Ground-state bootstrap of coupled anharmonic modes

On the whole of ℝ², with ħ = 1, H = ½(p_x² + p_y²) + V and
  V = 2x² + 0.25x⁴ − 2y² + y⁴ + 0.1x²y² + 0.5xy.
Bound the ground energy E₀ on both sides.

Bounds, including derived ones, are rounded outwards (lower ones down, upper ones up). Widths and growth factors come from the printed numbers, and keep two significant digits.

The ground state is invariant under (x, y) → (−x, −y). The partial derivatives of V are
  V_x = x³ + 0.2xy² + 4x + 0.5y
  V_y = 0.2x²y + 4y³ + 0.5x − 4y
Stationarity, ⟨[H, O]⟩ = 0, gives
  O = xp_x: ⟨p_x²⟩ = ⟨x⁴⟩ + 0.2⟨x²y²⟩ + 4⟨x²⟩ + 0.5⟨xy⟩
  O = yp_y: ⟨p_y²⟩ = 0.2⟨x²y²⟩ + 4⟨y⁴⟩ + 0.5⟨xy⟩ − 4⟨y²⟩
  O = xp_y − yp_x: −0.8⟨x³y⟩ + 3.8⟨xy³⟩ + 0.5⟨x²⟩ − 8⟨xy⟩ − 0.5⟨y²⟩ = 0
So E₀ = ⟨ε⟩, with ε = 0.75x⁴ + 0.3x²y² + 3y⁴ + 4x² + xy − 4y².

Every state has ⟨O†O⟩ ≥ 0, and the ground state also has ⟨O†[H, O]⟩ ≥ 0, as O cannot lower its energy. For O = ∂_x + W, with a polynomial W, these are ⟨P⟩ ≥ 0 and ⟨N⟩ ≥ 0, where
  P = xV_x + W² − W_x, N = ½V_xx − 2WV_x + 0.5|∇W|², and likewise in the other variables.

From below:
  O = ∂_x + 2.1x + 0.2y: P₁ = x⁴ + 0.2x²y² + 8.41x² + 1.34xy + 0.04y² − 2.1
  O = ∂_y + 0.2x + 0.5y: P₂ = 0.2x²y² + 4y⁴ + 0.04x² + 0.7xy − 3.75y² − 0.5
  ε − 0.5P₁ − 0.5P₂ = 0.25x⁴ + 0.1x²y² + y⁴ − 0.225x² − 0.02xy − 2.145y² + 1.3
This equals 0.1 + vᵀGv, where the positive pivots of G's Gaussian elimination show that it is a sum of squares:
  v = (y², xy, x², 1), G = [1, 0, 0.04, −1.0725; 0, 0.02, 0, −0.01; 0.04, 0, 0.25, −0.1125; −1.0725, −0.01, −0.1125, 1.2], pivots ≈ 1.0, 0.020, 0.25, 0.025
Hence E₀ ≥ 0.1.

From above:
  O = ∂_x + 2.2x + 0.03y: N₃ = −4.4x⁴ − 0.06x³y − 0.88x²y² − 0.012xy³ − 16.1x² − 2.44xy + 0.07y² + 4.42045
  O = ∂_y + 0.03x + 2.2y: N₄ = −0.012x³y − 0.88x²y² − 0.24xy³ − 17.6y⁴ + 0.07x² − 1.96xy + 23.6y² + 0.42045
  −ε − 0.24N₃ − 0.172N₄ = 0.306x⁴ + 0.016464x³y + 0.06256x²y² + 0.04416xy³ + 0.0272y⁴ − 0.14804x² − 0.07728xy − 0.076y² − 1.1332254
This equals −1.21 + vᵀGv:
  v = (y², xy, x², 1), G = [0.0272, 0.02208, 0.01, −0.038; 0.02208, 0.04256, 0.008232, −0.03864; 0.01, 0.008232, 0.306, −0.07402; −0.038, −0.03864, −0.07402, 0.0767746], pivots ≈ 0.027, 0.025, 0.30, 0.0093
Hence E₀ ≤ 1.21.

Give weight 1 to x and y and weight 2 to each momentum. Both conditions, for all O up to a total weight, and stationarity, for products of two such O, form a semidefinite program in the moments. Its least and greatest ⟨H⟩ bound E₀, and its duals are checked exactly. The width between the bounds is relative to the zero-point energy, E₀ − min V ≈ 1.94.

constraints | free moments | lower | upper | width | seconds
⟨V⟩ with position moments only | 8 | −1.0300 | none | — | 0.02
weight 2, without ⟨O†[H, O]⟩ ≥ 0 | 7 | 0.13 | none | — | 0.02
weight 2 (8 operators) | 7 | 0.13 | 1.17 | 0.54 | 0.04
weight 3 (16 operators) | 15 | 0.879 | 1.13 | 0.13 | 0.06
weight 4 (30 operators) | 24 | 0.91433 | 0.980 | 0.034 | 0.2
weight 5 (50 operators) | 39 | 0.9147049 | 0.914767 | 3.2×10⁻⁵ | 0.6
weight 6 (80 operators) | 55 | 0.91470997 | 0.91471014 | 8.8×10⁻⁸ | 3

Trial states give E₀ ≤ 0.926 (Hartree product) and E₀ ≤ 0.91471007 (44 oscillator states a variable). The bootstrap's upper bound passes the first at weight 5.

With constraints left out at weight 5, each bound's distance from the opposite end of the best interval, [0.91470997, 0.91471007], grows by the factor in brackets:

restriction | lower | upper
momenta appear in no product | 0.871 (×8500) | 1.14 (×4000)
⟨O†O⟩ only without momenta | 0.91432 (×75) | 0.928 (×230)
⟨O†O⟩ only to weight 4 | 0.914670 (×7.8) | 0.9206 (×100)
no O of weight 5 acts on x | 0.914679 (×6.0) | 0.9171 (×42)
no O of weight 5 acts on y | 0.91433 (×74) | 0.980 (×1100)

The same constraints bound other means. The further columns are uncertified.

mean of | certified at weight 5 | a loose optimum at weight 2, without ⟨O†[H, O]⟩ ≥ 0 | Hartree product state
x² | [0.23225, 0.23226] | 0.2467 | 0.23
y² | [0.57936, 0.57943] | 1.06 | 0.57
xy | [−0.04335, −0.04333] | −0.097 | 0 within 10⁻⁴
x⁴ | [0.15827, 0.15828] | 0.06086 | 0.15
p_x² | [1.09266, 1.09267] | 1.05 | 1.09

The loose optimum has ⟨x⁴⟩/⟨x²⟩² = 1.00, as if |x| took a single value, while the true ratio is in [2.933, 2.935]. The variance of y is at least 0.579, so the dipole sum rule makes its polarizability at least 4 × 0.579² ≥ 1.340. The harmonic approximation min V + ½Σω, with min V ≈ −1.030 and ω ≈ 2.05, 2.87, gives 1.43, which is provably too high.